Ising ring of seven spins with a staggered mode

With Pauli matrices X, Y, Z, and no cut-off on the quanta, whose energy is the unit,
H = h + a†a + gV(a + a†), g = 0.2,
h = 0.5(X₁ + X₂ + X₃ + X₄ + X₅ + X₆ + X₇) + 0.25(Z₁Z₂ + Z₁Z₇ + Z₂Z₃ + Z₃Z₄ + Z₄Z₅ + Z₅Z₆ + Z₆Z₇),
V = Z₁ − Z₂ + Z₃ − Z₄ − Z₅ + Z₆ − Z₇.
Enclose the lowest energy E.

Bounds are rounded outwards (lower ones down, upper ones up). Gaps come from the printed numbers.

h has the lowest level −3.722. With |A|² = A†A, dropping |a + gV|² leaves h − 0.04V² ≥ −4.418, where
V² = 7 − 2(Z₁Z₂ − Z₁Z₃ + Z₁Z₄ + Z₁Z₅ − Z₁Z₆ + Z₁Z₇ + Z₂Z₃ − Z₂Z₄ − Z₂Z₅ + Z₂Z₆ − Z₂Z₇ + Z₃Z₄ + Z₃Z₅ − Z₃Z₆ + Z₃Z₇ − Z₄Z₅ + Z₄Z₆ − Z₄Z₇ + Z₅Z₆ − Z₅Z₇ + Z₆Z₇).
The bound ignores the commutators
C = [h, V] = −i(Y₁ − Y₂ + Y₃ − Y₄ − Y₅ + Y₆ − Y₇),
D = [V, C] = −2(X₁ + X₂ + X₃ + X₄ + X₅ + X₆ + X₇),
C†C = 7 − 2(Y₁Y₂ − Y₁Y₃ + Y₁Y₄ + Y₁Y₅ − Y₁Y₆ + Y₁Y₇ + Y₂Y₃ − Y₂Y₄ − Y₂Y₅ + Y₂Y₆ − Y₂Y₇ + Y₃Y₄ + Y₃Y₅ − Y₃Y₆ + Y₃Y₇ − Y₄Y₅ + Y₄Y₆ − Y₄Y₇ + Y₅Y₆ − Y₅Y₇ + Y₆Y₇).

Eigenstates have ⟨[H, Va]⟩ = ⟨(C − V)a − gV²⟩ = 0. Adding cg times this and its adjoint turns the square into |a + g(1 − c)V − gcC|², and leaves h − g²[(1 + c²)V² − c(1 − c)D + c²C†C]. Its lowest level, a lower bound on E for any c, is at least −4.408 at c = 0.03, −4.402 at 0.05, −4.395 at 0.1, −4.396 at 0.15 and −4.406 at 0.2 (near the best of eleven values tried, 70 ms in all). For c = 0.1 the operator is
h − 0.0404V² + 0.0036D − 0.0004C†C = −0.2856 + 0.4928(X₁ + X₂ + X₃ + X₄ + X₅ + X₆ + X₇) + 0.0008(Y₁Y₂ − Y₁Y₃ + Y₁Y₄ + Y₁Y₅ − Y₁Y₆ + Y₁Y₇ + Y₂Y₃ − Y₂Y₄ − Y₂Y₅ + Y₂Y₆ − Y₂Y₇ + Y₃Y₄ + Y₃Y₅ − Y₃Y₆ + Y₃Y₇ − Y₄Y₅ + Y₄Y₆ − Y₄Y₇ + Y₅Y₆ − Y₅Y₇ + Y₆Y₇) + 0.3308(Z₁Z₂ + Z₁Z₇ + Z₂Z₃ + Z₃Z₄ + Z₅Z₆ + Z₆Z₇) − 0.0808(Z₁Z₃ − Z₁Z₄ − Z₁Z₅ + Z₁Z₆ + Z₂Z₄ + Z₂Z₅ − Z₂Z₆ + Z₂Z₇ − Z₃Z₅ + Z₃Z₆ − Z₃Z₇ − Z₄Z₆ + Z₄Z₇ + Z₅Z₇) + 0.1692Z₄Z₅.

The adiabatic bound works with the coordinate q = (a + a†)/2 instead. The zero-point energy of an oscillator of frequency κ gives a†a ≥ (1 − κ²)q² − (1 − κ)/2, and what is left can be minimized at each q. The lowest level of h + 0.4qV is concave in q, so it lies above its chords, and its slope is at most 2.8 in size. At q = 0, ±0.2, …, ±1.6 it is at least −3.722, −3.821, −4.068, −4.403, −4.79, −5.213, −5.661, −6.129, −6.612. With κ = 0.2 the worst piece is −2.973 − 2.24q + 0.96q² − 0.4, at q ≈ 1.167, so E ≥ −4.680. A finer and wider grid gives −4.679 at κ = 0.2, and a coherent state at q = 1.15 gives E ≤ −4.224.

Ritz gives −3.987 with 1 quantum, −4.139 with 2, −4.269 with 4 and −4.29653 with 8. From below, E ≥ x if every 128×128 pivot Fₙ = h + n − x − (n + 1)g²VFₙ₊₁⁻¹V is positive, where a completed square shows Fₙ ≥ n/2 for large n. With that and Ritz at 20 quanta, E is in [−4.2966629, −4.2966628] (0.3 s). Relative to the shift from h's level (≈ 0.575) the gaps are 21% (square), 17% (commutator) and 66% (adiabatic).

uncertified means | h | V² | D | C†C
lowest level at c = 0 | −3.31 | 27.74 | 10.05 | 2.79
at c = 0.1 | −3.28 | 28.51 | 9.85 | 2.89
Ritz state, with ⟨a†a⟩ ≈ 1.1 | −3.10 | 30.71 | 8.92 | 5.60

As g varies, with the lower bounds on the left:
g | square | commutator (c) | adiabatic (κ) | E | coherent state
0.05 | −3.748 | −3.744 (0.25) | −3.764 (0.92) | [−3.738, −3.737] | −3.721
0.1 | −3.835 | −3.822 (0.2) | −3.897 (0.7) | [−3.795, −3.794] | −3.721
0.15 | −4.023 | −3.998 (0.2) | −4.165 (0.4) | [−3.931, −3.930] | −3.785
0.2 | −4.418 | −4.395 (0.1) | −4.679 (0.2) | [−4.297, −4.296] | −4.224
0.3 | −6.295 | −6.284 (0.05) | −6.698 (0.05) | [−6.231, −6.230] | −6.212
0.4 | −9.480 | −9.473 (0.03) | −9.924 (0.05) | [−9.438, −9.437] | −9.427